Is there a gap in a qutrit chain with the moves 10 ↔ 11 and 21 ↔ 22?

Each site of an infinite chain has the states |0⟩, |1⟩, |2⟩, and H = Σhᵢ, where hᵢ acts on 2 consecutive sites as P₁ + P₂ + P₃, with orthogonal projectors on
P₁: |10⟩ − |11⟩
P₂: 2|21⟩ − |22⟩
P₃: the span of |01⟩, |12⟩, |20⟩
Bound Δ, the infimum of the positive spectrum over all finite defects and domain walls between zero-energy states.

All bounds are rounded outwards (lower ones down, upper ones up). The percentage width comes from the printed bounds, as does the percentage after “at least”, which is rounded down.

Up to period 3, the repeating pattern on which no term acts is 0.

Upper bounds. H maps a finite defect in such patterns only to other shapes and positions of it, and any positive level among these is at least Δ. A search of hundreds of defects for low levels gave these examples:
- …000 10202 000… and …000 11202 000… form a closed class, which stays in place. On it 2H = [[7,−1], [−1,9]]. Here the lowest level is (8 − √2)/2 ≤ 3.293.
- …000 102 000… and …000 112 000… form a closed class, which stays in place. On it 2H = [[5,−1], [−1,7]]. Here the lowest level is (6 − √2)/2 ≤ 2.293.
- …000 2 000… cannot move. On it H = 1.
- …000 212001 000… reaches more than 1000 shapes. Keeping 3, 10, 40, 200, 1000 of them, always adding the narrowest neighbour (widths up to 6, 6, 6, 7, 8), and minimizing ⟨H²⟩/⟨H⟩, which ignores zero modes, gives Δ ≤ 2.66, 2.28, 0.574, 0.5486, 0.5468.

On 3 sites, h₁+h₂ splits the strings on which it acts into connected classes:
001 (and 3 more with this spectrum): 1
010 011 (and 1 more with this spectrum): [[3,−1], [−1,3]]/2, eigenvalues 1, 2
012 (and 2 more with this spectrum): 2
021 022: [[4,−2], [−2,1]]/5, eigenvalues 0, 1
100 101 110 111: [[1,0,−1,0], [0,3,0,−1], [−1,0,2,−1], [0,−1,−1,2]]/2, characteristic polynomial 8x⁴ − 32x³ + 40x² − 16x + 1, eigenvalues 0.0761, 0.617, 1.38, 1.92
102 112: [[1,−1], [−1,3]]/2, characteristic polynomial 2x² − 4x + 1, eigenvalues (2 − √2)/2, (2 + √2)/2
210 211 212 220 221 222: [[13,−5,0,−4,0,0], [−5,13,0,0,−4,0], [0,0,18,0,0,−4], [−4,0,0,12,0,0], [0,−4,0,0,10,−4], [0,0,−4,0,−4,4]]/10, characteristic polynomial (x − 1)(x − 2)(125x⁴ − 500x³ + 625x² − 250x + 18), eigenvalues 0.0914, 0.582, 1, 1.42, …

A short certificate, checked exactly, is M = 0.3{h₁,h₂} + 0.45{h₂,h₃} + 0.25{h₃,h₄} + 0.7{h₁,h₃} + 0.3{h₂,h₄} + {h₁,h₄} + ΣᵢΣ_P aᵢ(P) Pᵢ ≥ 0, where h = ΣP:
projector | a₁, a₂, a₃, a₄ | 1 − Σa
P₁ | 0.25, 0.45, 0.1, −0.03 | 0.23
P₂ | −0.03, 0.35, 0.4, 0.05 | 0.23
P₃ | 0.01, 0.2, 0.35, 0.21 | 0.23
The anticommutators have total weight 1 at each distance up to 3, as in H², and farther terms commute and have products ≥ 0. So the translates of M add up to at most H² − 0.23H, and Δ ≥ 0.23.

Lower bounds. Let εₘ be the least nonzero level of m consecutive terms with open ends. Terms more than 1 apart commute, so their products are ≥ 0, and ‖h‖ ≤ 1. Squaring the block and adding its translates, as Knabe did, then gives Δ ≥ (mεₘ − 1)/(m − 1), which no length below makes positive. More flexibly, a semidefinite program makes Σᵢⱼhᵢhⱼ/(m − |i − j|) − γΣhᵢ/m + Y⊗1 − 1⊗Y ≥ 0 on the block, where Y acts on the excited states of m − 1 terms, within each class of strings that they connect. Over all translates Y cancels and only distant products are missing, so H² ≥ γH and Δ ≥ γ.
m | largest matrix | εₘ ≥ | in the class of | unknowns in Y | γ | seconds
2 | 6 | 0.0761 | 100 | 5 | fails (≈ −0.60) | 0.02
3 | 18 | 0.0913 | 0210 | 48 | 0.402 | 0.09
4 | 54 | 0.0913 | 00210 | 313 | 0.530 | 0.4
5 | 162 | 0.0913 | 000210 | 2337 | 0.5444 | 6

What mattered at m = 4. Each version of that inequality is limited by a worst block state (uncertified), whose products at distance 0, 1, … add up to about the best γ, in units of its energy. With Y = 0 it has ≈0, ≈0, 50, 50% of its energy on successive terms, whereas Y forces equal shares.
version | % of its energy in the leading parts of h | products by distance | γ
Y = 0 | P₂: 51, P₃: 44, P₁: 5 | 1.000, −1.212, ≈0, ≈0 | none
no products beyond distance 1 | P₂: 56, P₃: 28, P₁: 16 | 1.000, −0.796 | 0.203
full | P₂: 56, P₃: 26, P₁: 18 | 1.000, −0.674, 0.172, 0.032 | 0.530

So 0.5444 ≤ Δ ≤ 0.5468, a width of 0.44% of the upper bound. The level ε₅ ≤ 0.0914, with ≈0, ≈0, ≈0, 50, 50% of its energy on successive terms, lies at least 83% below Δ: the ends put it inside the bulk gap.